Stark shift of isopropyl azide at 20 kV/cm

Treat isopropyl azide (SMILES CC(C)N=[N+]=[N-]), with the dihedral H–C–N–N near 50°, as a rigid rotor with principal axes a, b and c, ignoring nuclear spin and any torsion or inversion (whose tunnelling can average away a component of a real dipole). Its calculated dipole (B3LYP/def2-SVPD) is 2.39 D along the a axis, 0.67 D along the b axis and 0.67 D along the c axis. With no angular momentum about the field, a state is a function of the field's direction n = (x, y, z) in the frame (a, b, c). In GHz, with its rounded rotational constants, a coupling of 0.5034 per D·kV/cm and L = −i n×∇ on the unit sphere,

H = 7.88 L_x² + 2.26 L_y² + 1.87 L_z² − 24.1x − 6.7y − 6.7z.

Bound its lowest eigenvalue E, and how well 20 kV/cm orients the dipole. All claims are about this model, not about experiment.

Bounds, including derived ones and any figure marked "at least", are rounded outwards (lower ones down, upper ones up), and the field term's minimum is rounded down. Gaps and percentages come from the printed bounds.

The field term alone gives E ≥ −25.8958. To use the kinetic energy, take Barta's bound E ≥ min Hψ/ψ with ψ = exp(k·n). The linear part of this local energy is (4.13k_x − 24.1)x + (9.75k_y − 6.7)y + (10.14k_z − 6.7)z, and the rest is −7.88(n×k)_x² − 2.26(n×k)_y² − 1.87(n×k)_z². Cancelling the linear part, with k ≈ (5.84, 0.687, 0.661), proves E ≥ −82.2, worse than before. The better choice k = (1.96, 0.363, 0.361) has

Hψ/ψ ≈ −16.0052x − 3.1608y − 3.0395z − 0.5409x² + 2.6609xy + 3.1982xz − 8.2107y² + 2.0652yz − 9.7204z².

Add 10.333(x² + y² + z² − 1), which is zero, and complete the squares:

9.792(x + 0.1359y + 0.1633z − 0.8173)² + 1.942(y + 0.42z − 0.254)² + 0.009096(z − 0.6392)² − 17.0021.

Done in exact fractions, this gives E ≥ −17.003.

From above, k = (2.3, 0.42, 0.4) has |⟨n⟩| = coth 2|k| − 1/(2|k|) = 0.7893592, with |k| = 2.372003, and energy (0.7893592/2.372003)(2.065·2.3² + 4.875·0.42² + 5.07·0.4² − 24.1·2.3 − 6.7·0.42 − 6.7·0.4). Hence E ≤ −16.083.

For a convergent ladder, keep the spherical harmonics up to J, and within the rest replace the field term by its minimum, about −25.8958. That lowers H and leaves only shell J + 1 coupled; higher shells lie above 1.87(J + 2)(J + 3) − 25.8958. At J = 0 the coupled levels solve E = −24.1²/[3(−21.77 − E)] − 6.7²/[3(−16.15 − E)] − 6.7²/[3(−15.76 − E)], and the bound is the least of all these.

J | lower | Ritz (upper) | gap/|E| | time
0 | −30 | 0 | 186% | 6 ms
1 | −22.8 | −12.7 | 63% | 5 ms
2 | −17.0 | −15.6 | 8.7% | 5 ms
3 | −16.149 | −16.084 | 0.40% | 8 ms
4 | −16.1209 | −16.1189 | 0.012% | 9 ms
5 | −16.120230 | −16.120196 | 0.00021% | 10 ms
6 | −16.120222 | −16.120221 | 6.2×10⁻⁶% | 10 ms

So the exponentials miss E by 5.5% from below and 0.23% from above, and the ladder passes them at J = 2 and J = 3. Second-order perturbation theory, −(24.1²/4.13 + 6.7²/9.75 + 6.7²/10.14)/3 = −49.9, is too low by at least 33. Harmonic libration about the field, with quanta 10.24 and 12.22, gives half their sum less 25.8958, or −14.67, too high by at least 1.4. Taken alone, the dipole along a gives [−15.191, −15.190], the dipole along b gives [−1.4022, −1.4021] and the dipole along c gives [−1.3551, −1.3550]; their sum is too low by at least 1.8.

E is concave in the field, and its slope against the relative field is −√(24.1² + 6.7² + 6.7²)⟨cos⟩, for the angle between dipole and field. At 19.8 and 20.2 kV/cm it is at least −15.91728 and −16.32345, against at most −16.12022 midway. So (−15.91728 + 16.12022)/0.01 ≤ √(24.1² + 6.7² + 6.7²)⟨cos⟩ ≤ (−16.12022 + 16.32345)/0.01, and for isopropyl azide ⟨cos⟩ lies in [0.7836, 0.7849]. The last Ritz state has ⟨n⟩ = (0.766, 0.14, 0.136), uncertified, for a dipole along (0.931, 0.259, 0.259). The next eigenvalue of this H, 4.13 above E without a field, lies in [−2.047775, −2.047758] by the last row's matrices, which is 14.0724 to 14.0725 above it.

Gaps and ratios use the printed bounds unless stated. Intermediate decimals and uncertified values are each rounded from full precision. The comparisons with E use the table's best bounds, which are tighter than the worked exponentials'.